Zero-point isotope shift between ¹⁰B³²S⁻ and ¹¹B³²S⁻

The ¹Σ⁺ state of ¹⁰B³²S⁻, not rotating, is modelled in cm⁻¹ on the whole line by

H = −6.38934 d²/dx² + V, V = 40950y² + 700y³ + 2500y⁴ − 800y⁵, y = 1 − e⁻ˣ < 1.

Here x = 1.7(r − 1.696) for a bond length r in Å, and the reduced mass 7.62497 u gives the kinetic coefficient K = 6.38934. V was fitted to CCSD(T)/def2-TZVPPD energies from 1.46 to 2.06 Å (rms error 7 cm⁻¹ about its unrounded minimum) and made to keep a single well outside that range; the rounded numbers define H.

For ¹¹B³²S⁻ (reduced mass 8.18937 u) V is the same and K = 5.949. With E(K) the lowest eigenvalue, bound Δ = E(6.38934) − E(5.949), and the rms spread of r in ¹⁰B³²S⁻. All claims are about this model, not about experiment.

Bounds, including derived ones and any figure marked "at least", are rounded outwards (lower ones down, upper ones up). Percentages of Δ come from the printed bounds, and ⟨V⟩ is the printed upper bound less the kinetic energy.

Sturm's theorem gives V ≥ 40940(y + 6×10⁻⁵)² − 0.13, a Morse curve, so at each K used below

E(K) ≥ 1.00006√(40940K) − K/4 − 0.13.

This is 509.751 for ¹⁰B³²S⁻ and 491.922 for ¹¹B³²S⁻. The state exp(−px − be⁻ˣ) has kinetic energy Kp/2. For ¹⁰B³²S⁻, p = 79.61 and b = 80.1 give 254.327679 and ⟨V⟩ ≈ 255.904417, so E ≤ 510.232096, with energy variance 0.7773. For ¹¹B³²S⁻, p = 82.51 and b = 83 give 245.425995 and ⟨V⟩ ≈ 246.953526, so E ≤ 492.379521, with energy variance 0.7561. From V ≥ 41000y² − 4, the next levels are at least 1517 and 1464.2. Temple's inequality subtracts 0.7773/1006.8 and 0.7561/971.82, leaving the lower bounds 510.231323 and 492.378742.

Subtracting gives 17.37 ≤ Δ ≤ 18.32 with the Morse bound. But H is linear in K, so E(K) is concave, and the slope Δ/0.44034 lies between those of chords reaching a distance h further out on either side, to fictitious masses. Errors in E are then multiplied by 0.44034/h, while curvature costs more as h grows. With h = 0.9, the Morse formula gives E(7.28934) ≥ 544.363 and E(5.049) ≥ 453.284, so

(544.363 − 510.232096)/0.9 ≤ Δ/0.44034 ≤ (492.379521 − 453.284)/0.9, or 16.6 ≤ Δ ≤ 19.2.

The table repeats this with three grades of bound on E, each also calculated at the fictitious masses. The last multiplies the trial state by a sextic in y (6 ms per mass), which gives [510.231782, 510.231783] and [492.379193, 492.379194] for the two real ones.

Δ from | Morse | Temple | Temple, 7 functions
subtraction | [17.37, 18.32] | [17.8518, 17.8534] | [17.852588, 17.852590]
h = 3 | [15.7, 21.4] | [15.8, 21.4] | [15.8, 21.4]
h = 0.9 | [16.6, 19.2] | [16.9, 19.0] | [16.9, 19.0]
h = 0.2 | [16.3, 19.4] | [17.39, 18.34] | [17.40, 18.34]
h = 0.06 | [13.9, 21.6] | [17.49, 18.24] | [17.49, 18.23]
h = 0.01 | [−4, 39] | [17.49, 18.22] | [17.53, 18.19]

With the Morse bound, subtraction (5.3% of Δ) beats the best chords (15%, at h = 0.9). With Temple's, subtraction (0.0090% of Δ) beats the best chords (4.1%, at h = 0.01). With 7 functions, subtraction (1.1×10⁻⁵% of Δ) beats the best chords (3.7%, at h = 0.01). The table's best ends give 17.852588 ≤ Δ ≤ 17.852590 cm⁻¹. The harmonic rule √40950·(√6.38934 − √5.949) = 17.9408 is too high by at least 0.088; less the Morse term 0.44034/4 it is 17.8307, too low by at least 0.021.

The slope dE/dK is ⟨−d²/dx²⟩. Chords to K = 6.38934 ± 0.006, with 11 functions, put it between 39.8188 and 39.8377, so Heisenberg's inequality gives Var x ≥ 1/(4·39.8377). In the other direction, the sum rule Σₙ(Eₙ − E₀)|x₀ₙ|² = 6.38934 gives Var x ≤ 6.38934/(E₁ − E₀). From V ≥ 41000y² − 4, E₂ ≥ 2515, and Lehmann's method with 10 functions proves E₁ − E₀ ≥ 1011.71. Dividing by the scale 1.7 Å⁻¹, the rms spread of r in ¹⁰B³²S⁻ lies in [4.659, 4.675] pm. A grid solution has 4.668 pm, with 0.61% of the sum rule beyond n = 1 (both uncertified). The harmonic value 4.6488 pm is too low by at least 0.010 pm.

Gaps and ratios use the printed bounds unless stated. Intermediate decimals and uncertified values are each rounded from full precision.